Sturmian bounds for H₇⁶⁺ as an uneven chain

Nuclei 1–7, each of charge 1, are fixed on the z axis at 0, 0.5, 1, 1.75, 2.5, 3 and 3.5. An electron in ℝ³, at distances r₁, …, r₇ from them, has H = −½Δ − 1/r₁ − … − 1/r₇ in atomic units. We enclose its ground energy E.

Bounds are rounded outwards (lower ones down, upper ones up), and the ratios Mv/v up for E's lower bound and down for its upper one. Gaps and percentages of −E come from the printed bounds.

The point group D∞h makes the sites within {1,7}, {2,6} and {3,5} equivalent. The table gives the distances Rᵢⱼ, the potential of the other charges Zⱼ, and ⟨H⟩ (rounded up) in each nucleus's own 1s orbital. Distances, overlaps and matrices are shown rounded, but used unrounded.
site | to 1 | to 2 | to 3 | to 4 | to 5 | to 6 | to 7 | Σ Zⱼ/Rᵢⱼ | 1s energy
1 | 0 | 0.5 | 1 | 1.75 | 2.5 | 3 | 3.5 | 4.59 | −3.65
2 | 0.5 | 0 | 0.5 | 1.25 | 2 | 2.5 | 3 | 6.03 | −4.13
3 | 1 | 0.5 | 0 | 0.75 | 1.5 | 2 | 2.5 | 5.90 | −4.38
4 | 1.75 | 1.25 | 0.75 | 0 | 0.75 | 1.25 | 1.75 | 5.41 | −4.47
Site 4 gives E ≤ −4.47, and merging all 7 units of charge gives E ≥ −24.5.

In the inner product of −½Δ + k²/2, k/rᵢ = Σₙ Pᵢₙ/n, where Pᵢₙ projects on the n² Sturmians of shell n about site i (hydrogen orbitals, all with exponent k). So H ≥ −k²/2 exactly when K = Σ ZᵢPᵢₙ/n is at most k (Birman–Schwinger). Past shell N, replacing 1/n by 1/(N+1) raises K and gives a lower bound on E, while replacing it by 0 gives an upper bound. As Σₙ Pᵢₙ = 1, either leaves a finite matrix.

For N = 1, K ≤ 3.5 + ½Σ ZᵢPᵢ₁, and that sum's nonzero eigenvalues are those of Mᵢⱼ = S(Rᵢⱼ)Zⱼ, with the overlap S(R) = (1+kR)e^(−kR). For a positive v, the top one lies between the least and greatest (Mv)ᵢ/vᵢ (Collatz–Wielandt). At k = 4.4, S(0.5) = 0.355, S(0.75) = 0.159, S(1) = 0.066, S(1.25) = 0.027, S(1.5) = 0.010, S(1.75) = 0.0039, S(2) = 0.0015 and the rest are under 0.0005. Here are M, with its columns summed over equivalent sites, and a v:
M | 1,7 | 2,6 | 3,5 | 4 | v | Mv/v
1 | 1.000 | 0.355 | 0.066 | 0.004 | 1 | 1.426
2 | 0.355 | 1.000 | 0.356 | 0.027 | 1 | 1.738
3 | 0.066 | 0.356 | 1.010 | 0.159 | 1 | 1.592
4 | 0.008 | 0.053 | 0.317 | 1 | 1 | 1.379
So K ≤ 3.5 + 1.738/2 ≤ 4.4, and E ≥ −9.68.
For the upper bound, K ≥ Σ ZᵢPᵢ₁. At k = 2.4, S(0.5) = 0.663, S(0.75) = 0.463, S(1) = 0.308, S(1.25) = 0.199, S(1.5) = 0.126, S(1.75) = 0.078, S(2) = 0.048, S(2.5) = 0.017, S(3) = 0.0061 and S(3.5) = 0.0021. Here are M, with its columns summed over equivalent sites, and a v:
M | 1,7 | 2,6 | 3,5 | 4 | v | Mv/v
1 | 1.002 | 0.669 | 0.326 | 0.078 | 3 | 2.432
2 | 0.669 | 1.017 | 0.710 | 0.199 | 4 | 2.428
3 | 0.326 | 0.710 | 1.126 | 0.463 | 4 | 2.543
4 | 0.156 | 0.398 | 0.926 | 1 | 4 | 2.440
So K reaches 2.428 ≥ 2.4, and E ≤ −2.88.

More shells, with k tuned, give these bounds in interval arithmetic. Only functions invariant under D∞h are needed, as the ground state is positive.
N | functions | tail 7/(N+1) | lower | upper | gap/(−E) | time
1 | 4 | 7/2 | −9.26 | −2.97 | 111% | 30 ms
2 | 11 | 7/3 | −6.72 | −3.99 | 48% | 20 ms
3 | 22 | 7/4 | −6.05 | −4.79 | 22% | 20 ms
4 | 36 | 7/5 | −5.80 | −5.21 | 10% | 20 ms
6 | 75 | 1 | −5.69 | −5.54 | 2.7% | 30 ms
8 | 128 | 7/9 | −5.665 | −5.616 | 0.87% | 40 ms
12 | 276 | 7/13 | −5.656 | −5.643 | 0.23% | 0.1 s
16 | 480 | 7/17 | −5.6532 | −5.6487 | 0.080% | 0.4 s
20 | 740 | 1/3 | −5.6526 | −5.6503 | 0.041% | 0.7 s
From N = 12 to 20 the gap falls like N^−3.4. The upper bound passes site 4's −4.47 by N = 3. An uncertified Ritz calculation in 301 Gaussians gives −5.6516.

A cut only misprices the weight beyond it. Here, uncertified, are the N = 20 trial state's weights ⟨Pᵢₙ⟩ in percent, the Gaussians' ⟨1/rᵢ⟩ = −∂E/∂Zᵢ, and the same derivative of the N = 2 lower bound.
site | n=1 | 2 | 3 | 4 | 5 | n>5 | ⟨1/rᵢ⟩ | at N=2
1 | 6.7 | 16.2 | 20.4 | 18.0 | 14.6 | 24.1 | 0.712 | 1.31
2 | 21.4 | 21.4 | 19.5 | 14.7 | 10.9 | 12.1 | 1.02 | 1.65
3 | 34.6 | 24.6 | 20.0 | 9.5 | 6.2 | 5.1 | 1.27 | 1.61
4 | 39.0 | 31.2 | 21.7 | 3.0 | 3.5 | 1.6 | 1.40 | 1.38
So ⟨−½Δ⟩ ≈ −5.652 + 2×0.712 + 2×1.02 + 2×1.27 + 1.40 ≈ 1.8. Cutting only some sites from 20 shells to 2 drops the lower bound from −5.653 to −6.047 for {1,7} (7.0% of −E), −5.900 for {2,6} (4.4%), −5.789 for {3,5} (2.4%) and −5.680 for {4} (0.48%).

Changing the charge of {2,6}, at N = 20:
charge | E
0.25 | [−4.2302, −4.2288]
0.5 | [−4.6848, −4.6833]
0.75 | [−5.1575, −5.1557]
1 | [−5.6526, −5.6503]
1.25 | [−6.1755, −6.1723]
1.5 | [−6.7327, −6.7278]
E is concave in it, with slope −2⟨1/r₂⟩. So the chords from 1 to 0.75 and 1.25 prove 0.98 ≤ ⟨1/r₂⟩ ≤ 1.06.